A ring of 26 squares around 2/5 of a flux quantum

· A B C · · ·
D E F G H I J
K L M ○ N O ·
P Q ○ ○ R · ·
S T ○ ○ U · ·
V W X Y Z · ·

A flux f = 2/5 threads the hole ○, and the lettered unit squares are field-free, with Neumann walls. Bound the lowest eigenvalue λ₁ of the continuum magnetic Laplacian.

Bounds, including those on the difference between two levels, are rounded outwards (lower ones down, upper ones up). Gaps and that difference come from the printed bounds.

For an upper bound, let ψ have constant modulus, and let its phase change only across the strips from the hole to the outside: R, U, X and Y of length 1; CG, NO, PQ and ST of length 2; BFM and KLM of length 3. They cross at right angles in M, and add like resistors, to Σ1/length = 20/3, so λ₁ ≤ (4π/5)²/(26×20/3) ≤ 0.0365.

From below, split ψ into its means on the squares and a remainder, which costs at least π². That gives 1/λ₁ ≤ 1/a + 1/π², where a is the lowest level of the squares' graph Laplacian, with the phase 4π/5 on WX. Less 0.0193, that matrix has these Gaussian pivots:

square | neighbours | diagonal | pivot
A | B E | 1.9807 | 1.981
B | A C F | 2.9807 | 2.476
C | B G | 1.9807 | 1.577
D | E K | 1.9807 | 1.981
E | A D F L | 3.9807 | 2.842
F | B E G M | 3.9807 | 2.918
G | C F H | 2.9807 | 1.750
H | G I N | 2.9807 | 2.409
I | H J O | 2.9807 | 2.566
J | I | 0.9807 | 0.591
K | D L P | 2.9807 | 2.358
L | E K M Q | 3.9807 | 2.872
M | F L | 1.9807 | 0.898
N | H O R | 2.9807 | 2.415
O | I N | 1.9807 | 0.636
P | K Q S | 2.9807 | 2.353
Q | L P T | 2.9807 | 1.600
R | N U | 1.9807 | 1.082
S | P T V | 2.9807 | 2.335
T | Q S W | 2.9807 | 1.528
U | R Z | 1.9807 | 1.024
V | S W | 1.9807 | 1.309
W | T V X | 2.9807 | 0.808
X | W Y | 1.9807 | 0.743
Y | X Z | 1.9807 | 0.634
Z | U Y | 1.9807 | 0.0020

All 26 are positive, so a > 0.0193 and λ₁ ≥ 0.0192. On Crouzeix–Raviart triangles of diameter h:

h | edges | Liu's bound | linear Ritz | gap/Ritz | time
1 | 174 | 0.0207 | 0.0246 | 16% | 30 ms
1/2 | 660 | 0.0217 | 0.0233 | 6.9% | 60 ms
1/4 | 2568 | 0.02218 | 0.02279 | 2.7% | 0.1 s
1/8 | 10128 | 0.02235 | 0.02260 | 1.1% | 0.5 s

Given Liu's bound on a higher level, Lehmann–Goerisch with quartic elements encloses two.

f | graph bound | given | λ₁ | λ₂ | strips' bound
1/16 | 0.000539 | λ₃ ≥ 0.202 | 0.0006299 to 0.0006300 | 0.1447 to 0.1448 | 3π²/33280 ≤ 0.000890
1/8 | 0.00213 | λ₃ ≥ 0.217 | 0.002506 to 0.002507 | 0.1317 to 0.1318 | 3π²/8320 ≤ 0.00356
1/4 | 0.00836 | λ₃ ≥ 0.252 | 0.009758 to 0.009759 | 0.1029 to 0.1030 | 3π²/2080 ≤ 0.0143
3/8 | 0.0173 | λ₃ ≥ 0.285 | 0.02034 to 0.02035 | 0.07833 to 0.07835 | 27π²/8320 ≤ 0.0321
2/5 | 0.0192 | λ₃ ≥ 0.29 | 0.02247 to 0.02248 | 0.07449 to 0.07450 | 6π²/1625 ≤ 0.0365
7/16 | 0.0216 | λ₃ ≥ 0.296 | 0.02524 to 0.02525 | 0.06985 to 0.06986 | 147π²/33280 ≤ 0.0436
1/2 | 0.0235 | λ₃ ≥ 0.301 | 0.02739 to 0.02740 | 0.06649 to 0.06651 | 3π²/520 ≤ 0.0570

At f = 1/2 they avoid crossing by 0.0390 to 0.0392, and the lower quartic state has these probabilities, in percent and uncertified:

   ·  5.8  5.6  5.3    ·    ·    ·
 5.8  5.7  5.5  4.9  3.8  3.6  3.7
 5.5  5.5  5.5    ○  2.8  3.1    ·
 4.9  4.9    ○    ○  1.3    ·    ·
 4.2  3.9    ○    ○  0.2    ·    ·
 3.7  3.0  1.5  0.3 <0.1    ·    ·